Two qubits, and one mode with transverse coupling

With Pauli matrices X, Y, Z and an untruncated oscillator a, in units of a's quantum,
H = 0.5Z₁ + Z₂ + a†a + 0.6(X₁ + X₂)(a + a†).
Bound the ground energy E from below, by sums of squares and by constraints on the ground state's moments.

Bounds are rounded outwards (lower ones down, upper ones up). Gaps and percentages come from the printed numbers, unless stated otherwise.

H is real and commutes with Z₁Z₂(−1)^(a†a). A Ritz state with up to 12 quanta gives E ≤ −2.00241038, which is S ≈ 0.502 below the uncoupled level at −1.500. Dropping the square A†A with A = 0.6(X₁ + X₂) + a leaves −0.72 + 0.5Z₁ + Z₂ − 0.72X₁X₂, so E ≥ −2.3839, a gap of 0.76 S.

Any other squares A†A may be dropped too, if what remains acts on the qubits alone. Letting A combine a, a† and qubit operators of the same symmetry gives −2.0566, closing 86% of that gap. Further terms in A, the best pair first, with the runners-up in brackets:
X₁X₂a and X₁X₂a†: −2.0050, 99% closed (in their place, the pair with Z₁a would reach about −2.0212 and that with Z₁Z₂a −2.0278).
Y₁Y₂a and Y₁Y₂a†: −2.00327, 99.8% closed (in their place, the pair with Z₁Z₂a would reach about −2.00327 and that with Z₁a −2.00362).

Pruned and rounded, such a certificate is H = R + Σ Qᵢⱼvᵢ†vⱼ, with Q positive semidefinite and given by its lower triangle:
v = (X₁, X₂, X₁Z₂, iY₁Z₂, iZ₁Y₂, a, a†, X₁X₂a, X₁X₂a†),
Q = [0.616; 0.295, 0.274; 0.5, 0.281, 0.511; −0.19, −0.19, −0.25, 0.18; 0.19, 0.19, 0.25, −0.179, 0.18; 0.371, 0.124, 0.2, −0.013, 0.013, 0.326; −0.23, −0.113, −0.2, 0.082, −0.082, −0.126, 0.089; 0.302, 0.328, 0.295, −0.224, 0.224, 0.116, −0.116, 0.405; 0.287, 0.131, 0.295, −0.129, 0.129, 0.116, −0.116, 0.126, 0.18].
Expanding reproduces H's terms with oscillators, here up to adjoints:
X₁a: 0.371 − 0.23 + 0.328 + 0.131 = 0.6
X₂a: 0.302 + 0.287 + 0.124 − 0.113 = 0.6
a†a: 0.326 + 0.089 + 0.405 + 0.18 = 1
iY₂a: 0.295 − 0.295 = 0
X₁Z₂a: 0.2 − 0.2 = 0
iY₁Z₂a: 0.013 + 0.082 − 0.224 + 0.129 = 0
iZ₁Y₂a: 0.224 − 0.129 − 0.013 − 0.082 = 0
a²: −0.126 + 0.126 = 0
X₁X₂a²: 0.116 − 0.116 = 0
X₁X₂a†a: 2·0.116 − 2·0.116 = 0
What remains is R = −2.03, so E ≥ −2.03. This short version closes 93% of the first gap.

Allowing every A that is linear in the oscillator is the same as minimizing ⟨H⟩ over moments of degree 2 with all ⟨A†A⟩ ≥ 0, and gives −2.002455. An eigenstate also has ⟨[H, O]⟩ = 0, which that optimum violates. Of the most violated cases, these four gain most, with shares from unrounded bounds:
[H, Z₁X₂a] = −0.6Z₁ − 0.6iY₁X₂ − Z₁X₂a + 2iZ₁Y₂a − 1.2i(Y₁X₂a² + Y₁X₂a†a) has the mean 0.0052. Imposed alone, it closes 15% of what is left.
[H, iY₁a] = −0.6Z₁ − 0.6iY₁X₂ + X₁a − iY₁a − 1.2(Z₁a² + Z₁a†a) has the mean −0.0053. Imposed alone, it closes 4.1% of what is left.
[H, X₁Z₂a] = −0.6Z₂ − 0.6iX₁Y₂ − X₁Z₂a + iY₁Z₂a − 1.2i(X₁Y₂a² + X₁Y₂a†a) has the mean −0.0025. Imposed alone, it closes 3.5% of what is left.
[H, X₁a] = −0.6 − 0.6X₁X₂ − X₁a + iY₁a has the mean 8.1e-4. Imposed alone, it closes 1.4% of what is left.
A ground state has ⟨O†[H, O]⟩ ≥ 0 as well, since O cannot lower its energy. One case limits the fourth moment:
O = a²: ⟨1.2(X₁a†²a + X₂a†²a) + 2a†²a²⟩ ≤ 0.

In the table O runs over the products whose commutator fits the degree, and ⟨Oᵢ†[H, Oⱼ]⟩ is a positive matrix.
constraints | moments | lower bound | gap/S | time
degree 2: squares | 27 | −2.002455 | 8.9e-5 | 8 ms
and [H, O] | 27 | −2.002430 | 3.9e-5 | 10 ms
and O†[H, O] | 27 | −2.002426 | 3.1e-5 | 20 ms
degree 4: squares alone | 65 | −2.002455 | 8.9e-5 | 20 ms
and O†[H, O] for O = a² | 65 | −2.0024172 | 1.4e-5 | 20 ms
and [H, O] | 65 | −2.0024127 | 4.6e-6 | 20 ms
and O†[H, O] | 65 | −2.00241054* | 3.2e-7 | 90 ms
*Proved, but the solver was too inaccurate to tell whether these constraints give more.
Squares of degree 4 alone gain nothing, as their quartic terms cannot cancel. The solver's residuals are bounded with the ground state's ‖aᵏψ‖ ≤ 1.2ᵏ, which follows from taking those powers for O. Maximizing ⟨H⟩ under the last row's constraints gives E ≤ −2.0024102 with no trial state.

With ⟨H⟩ held below the Ritz bound, the sixth row encloses these moments of the equal mixture of ground states:
moment | first row's optimum (uncertified) | proved
⟨Z₁⟩ | −0.593 | [−0.5929, −0.5928]
⟨Z₂⟩ | −0.746 | [−0.7463, −0.7462]
⟨X₁a⟩ | −0.731 | [−0.7310, −0.7308]
⟨X₂a⟩ | −0.623 | [−0.6220, −0.6218]
⟨a²⟩ | 0.812 | [0.8116, 0.8118]
⟨a†a⟩ | 0.664 | [0.6636, 0.6638]